Local energies for the spin-1/2 XXZ model on a wheel with seven spokes

The bonds ⟨ij⟩ are 1–2, 1–7, 1–8, 2–3, 2–8, 3–4, 3–8, 4–5, 4–8, 5–6, 5–8, 6–7, 6–8, 7–8. H = Σ J [Δ SᵢᶻSⱼᶻ − SᵢˣSⱼˣ − SᵢʸSⱼʸ], in the sector whose total Sᶻ is N below its maximum. Enclose the lowest eigenvalue E₀ for
  (a) N = 3; J = 4; Δ = −2
  (b) N = 3; J = 4; Δ = 0

Bounds are rounded outwards (lower ones down, upper ones up). Percentages come from the rounded numbers as printed.

(a) No off-diagonal element is positive, so by Perron–Frobenius some ground state is nonnegative and has every symmetry. Up to the site permutations (1 2 3 4 5 6 7) and (1 2)(3 7)(4 6), the amplitudes (with their weights) are ψ₁ on ↓↓↓↑↑↑↑↑ (7), ψ₂ on ↓↓↑↓↑↑↑↑ (14), ψ₃ on ↓↓↑↑↓↑↑↑ (7), ψ₄ on ↓↓↑↑↑↑↑↓ (7), ψ₅ on ↓↑↓↑↓↑↑↑ (7), ψ₆ on ↓↑↓↑↑↑↑↓ (7), ψ₇ on ↓↑↑↓↑↑↑↓ (7). The weight w counts the configurations that share an amplitude. H is symmetric for the squared norm Σ wψ², and ⟨H⟩ = Σ wψ(Hψ)/Σ wψ². On the amplitudes, H acts as
  (Hψ)₁ = −8ψ₁ − 4ψ₂ − 4ψ₄ − 2ψ₆
  (Hψ)₂ = −2ψ₁ − 2ψ₂ − 2ψ₃ − 2ψ₄ − 2ψ₅ − 2ψ₆ − 2ψ₇
  (Hψ)₃ = −4ψ₂ − 2ψ₄ − 4ψ₅ − 4ψ₇
  (Hψ)₄ = −4ψ₁ − 4ψ₂ − 2ψ₃ − 4ψ₆
  (Hψ)₅ = −4ψ₂ − 4ψ₃ + 4ψ₅ − 4ψ₆ − 2ψ₇
  (Hψ)₆ = −2ψ₁ − 4ψ₂ − 4ψ₄ − 4ψ₅ + 8ψ₆ − 4ψ₇
  (Hψ)₇ = −4ψ₂ − 4ψ₃ − 2ψ₅ − 4ψ₆ + 4ψ₇
The row sums are −18, −14, −14, −14, −10, −10, −10, so E₀ ≥ −18 (Gershgorin).

For any positive ψ, the lowest level is a weighted average of the entry-by-entry ratios Hψ/ψ, as the overlap of ψ with that nonnegative ground state shows. So the least ratio is a lower bound (Barta), while ⟨H⟩ is an upper bound. ψ = (6, 4, 4, 4, 3, 3, 3) gives Hψ = (−86, −54, −48, −60, −38, −44, −38), with ratios of about −14.33, −13.5, −12, −15, −12.67, −14.67, −12.67. The least gives E₀ ≥ −15, and ⟨H⟩ = (−3612 − 3024 − 1344 − 1680 − 798 − 924 − 798)/(252 + 224 + 112 + 112 + 63 + 63 + 63) = −1740/127 ≤ −13.7007.

ψ = (11, 6, 5, 7, 4, 5, 4) gives Hψ = (−150, −84, −70, −98, −56, −66, −56), with ratios of about −13.64, −14, −14, −14, −14, −13.2, −14. The least gives E₀ ≥ −14, and ⟨H⟩ = (−11550 − 7056 − 2450 − 4802 − 1568 − 2310 − 1568)/(847 + 504 + 175 + 343 + 112 + 175 + 112) = −1118/81 ≤ −13.8024.

ψ = (81, 46, 39, 53, 31, 37, 31) gives Hψ = (−1118, −636, −538, −734, −426, −510, −426), with ratios of about −13.80, −13.83, −13.79, −13.85, −13.74, −13.78, −13.74. The least gives E₀ ≥ −734/53 ≥ −13.8491, and ⟨H⟩ = (−633906 − 409584 − 146874 − 272314 − 92442 − 132090 − 92442)/(45927 + 29624 + 10647 + 19663 + 6727 + 9583 + 6727) ≤ −13.8066.

Hence −13.8491 ≤ E₀ ≤ −13.8066, a gap of 0.73% of the trial energy's depth below the best unsymmetrized configuration (at −8). Numerically (uncertified) E₀ ≈ −13.8067, so the lower bound has over 99% of the slack.

(b) Now
  (Hψ)₁ = −4ψ₂ − 4ψ₄ − 2ψ₆
  (Hψ)₂ = −2ψ₁ − 2ψ₂ − 2ψ₃ − 2ψ₄ − 2ψ₅ − 2ψ₆ − 2ψ₇
  (Hψ)₃ = −4ψ₂ − 2ψ₄ − 4ψ₅ − 4ψ₇
  (Hψ)₄ = −4ψ₁ − 4ψ₂ − 2ψ₃ − 4ψ₆
  (Hψ)₅ = −4ψ₂ − 4ψ₃ − 4ψ₅ − 4ψ₆ − 2ψ₇
  (Hψ)₆ = −2ψ₁ − 4ψ₂ − 4ψ₄ − 4ψ₅ − 4ψ₇
  (Hψ)₇ = −4ψ₂ − 4ψ₃ − 2ψ₅ − 4ψ₆ − 4ψ₇
The row sums are −10, −14, −14, −14, −18, −18, −18, so E₀ ≥ −18.

ψ = (3, 4, 4, 4, 5, 5, 5) gives Hψ = (−42, −60, −64, −56, −82, −78, −82), with ratios −14, −15, −16, −14, −16.4, −15.6, −16.4. The least gives E₀ ≥ −82/5 = −16.4, and ⟨H⟩ = (−882 − 3360 − 1792 − 1568 − 2870 − 2730 − 2870)/(63 + 224 + 112 + 112 + 175 + 175 + 175) = −574/37 ≤ −15.5135.

ψ = (7, 10, 11, 9, 14, 13, 14) gives Hψ = (−102, −156, −170, −142, −220, −202, −220), with ratios of about −14.57, −15.6, −15.45, −15.78, −15.71, −15.54, −15.71. The least gives E₀ ≥ −142/9 ≥ −15.7778, and ⟨H⟩ = (−4998 − 21840 − 13090 − 8946 − 21560 − 18382 − 21560)/(343 + 1400 + 847 + 567 + 1372 + 1183 + 1372) = −3942/253 ≤ −15.5810.

ψ = (33, 50, 55, 45, 71, 65, 71) gives Hψ = (−510, −780, −858, −702, −1106, −1014, −1106), with ratios of about −15.45, −15.6, −15.6, −15.6, −15.58, −15.6, −15.58. The least gives E₀ ≥ −78/5 = −15.6, and ⟨H⟩ = (−117810 − 546000 − 330330 − 221130 − 549682 − 461370 − 549682)/(7623 + 35000 + 21175 + 14175 + 35287 + 29575 + 35287) ≤ −15.5848.

Hence −15.6 ≤ E₀ ≤ −15.5848, a gap of 0.098% of the trial energy's depth below the best unsymmetrized configuration (at 0). Numerically E₀ ≈ −15.5849, so the lower bound has over 99% of the slack.